Lower bounds from spin-reflection positivity for benzocyclooctatetraene in the extended Hubbard model

The molecule is C₁₂H₁₀, with the SMILES C1=CC=Cc2ccccc2C=C1. Its 12 carbons, numbered in that order, have one π orbital each, and the 13 bonds are 1–2–…–12, 1–12 and 5–10. The Hamiltonian is H = −t Σ hᵢⱼ + U Σ nᵢ↑nᵢ↓ + V Σ (nᵢ − 1)(nⱼ − 1), where hᵢⱼ = Σσ (c†ᵢσ cⱼσ + h.c.) hops along a bond. Here t = 1, U = 4 and V = 1.5 on the bonds, so energies are in units of t.

E(M) is the lowest energy of this finite lattice model with 12 π electrons and Sᶻ = M, that is, with total spin at least M. We certify these energies and the spin gap.

Bounds are rounded outwards (lower ones down, upper ones up), unless marked ≈. Differences and percentages come from the printed numbers, and errors marked < are rounded up.

Atoms 1, 3, 5, 7, 9 and 11 form one sublattice, against six in the other, and we start from half the difference, M = 0. Exchange particles and holes for the down spins, with a sign on one sublattice. A state becomes a 924×924 matrix W, indexed by the occupations a of six up electrons and b of six down holes. H acts as L(W) = TW + WT + D∘W, where T is the spinless hopping, ∘ multiplies entries, and D(a, b) = ½Σᵢⱼ Vᵢⱼ(aᵢ − bᵢ)(aⱼ − bⱼ) with Vᵢᵢ = 4. Moving one electron from atom 1 to 2 costs D = 4 − 1.5 = 2.5. The matrix V has no eigenvalue below 0.57, so the cross term −a·Vb is minus a Gram matrix.

Replacing a Hermitian W by |W| can't raise that term and changes no other, so some lowest state has W₀ ⪰ 0 (Lieb). If W ≻ 0 and L(W) ⪰ eW, then E(0) tr(W₀W) = tr(W₀L(W)) ≥ e tr(W₀W). This matrix form of Barta's bound needs only 924×924 factorizations for 853,776 amplitudes. The Hückel levels are ±2.283, ±1.752, ±1.514, ±1.251, ±0.916 and ±0.144. W = 1 has L(W) = 2T, so the lowest six give e ≈ 2×(−7.860) = −15.720. The best determinant found gives −8.30464 and a converged Lanczos vector −9.48018. Errors below are measured from the latter, as shares of the correlation energy between the two, 1.17554.

The matrix exp(−βT) is a projected spin-density-wave state, and multiplying its entries by exp(−gD), a Jastrow factor, keeps it positive. With tr W² = 1 and δ = 10⁻⁷ added to the diagonal, the largest e and the Rayleigh quotient bracket E(0) (a dash is below −100):

β | g = 0 | g = 0.05 | g = 0.1 | g = 0.2 | g = 0.3
0.3 | [−11.8, −6.3] | [−12.1, −5.8] | [−12.4, −5.3] | [−13.0, −4.4] | [−13.5, −3.5]
0.5 | [−12.0, −8.0] | [−11.0, −7.7] | [−11.1, −7.3] | [−11.9, −6.4] | [−12.5, −5.4]
0.7 | [−31, −8.58] | [−13.5, −8.62] | [−10.5, −8.4] | [−11.2, −7.7] | [−11.9, −6.7]
1.5 | [–, −8.0] | [−52, −8.78] | [−24, −9.17] | [−11.1, −9.27] | [−11.6, −8.74]
3 | [–, −7.6] | [−71, −8.4] | [−37, −9.00] | [−19.2, −9.36] | [−15.0, −9.05]
10 | [–, −7.5] | [–, −8.3] | [−73, −8.90] | [−40, −9.28] | [−29, −9.02]

The best lower bound here, at β = 0.7 and g = 0.1, errs by 87%, and the best upper bound, at β = 3 and g = 0.2, by 10%. The latter state's own lower bound is worse than that of W = 1. Lanczos vectors grown from W = 1 needn't be positive, so δ is tuned for their lower bounds.

steps | least eigenvalue of W | δ | E(0) ≥ | error | E(0) ≤ | error
4 | −0.03 | 0.1 | −12.41 | 249% | −7.592 | 161%
8 | −0.009 | 0.1 | −10.97 | 127% | −9.242 | 20%
12 | −0.002 | 0.01 | −11.14 | 141% | −9.445 | 3.0%
16 | −6×10⁻⁴ | 0.003 | −10.50 | 87% | −9.4715 | 0.74%
24 | −10⁻⁴ | 0.001 | −9.71 | 20% | −9.48009 | 0.0077%
32 | −10⁻⁵ | 10⁻⁴ | −9.503 | 1.9% | −9.48018 | <0.0009%

After 87 Lanczos steps, W's eigenvalues begin 0.802, 0.354, 0.195, 0.179 and 0.149. With δ = 10⁻⁷ it proves −9.48021 ≤ E(0) ≤ −9.48018, in 12 s. Other sectors go the same way.

M | size of W | free electrons | E(M) ≥ | E(M) ≤ | E(M) − E(M − 1)
0 | 924 | −15.720 | −9.4803 | −9.4801 | –
1 | 792 | −15.432 | −9.1308 | −9.1307 | [0.3493, 0.3496]
2 | 495 | −13.600 | −7.9183 | −7.9181 | [1.2124, 1.2127]
3 | 220 | −11.098 | −6.2922 | −6.2921 | [1.6259, 1.6262]
4 | 66 | −8.070 | −4.4845 | −4.4844 | [1.8076, 1.8078]
5 | 12 | −4.566 | −2.5014 | −2.5013 | [1.9830, 1.9832]
6 | 1 | 0.000 | 0.0000 | 0.0000 | [2.5013, 2.5014]

So the ground state is a singlet, and the lowest state of higher spin is 0.3493 to 0.3496 above it, against 0.288 for free electrons.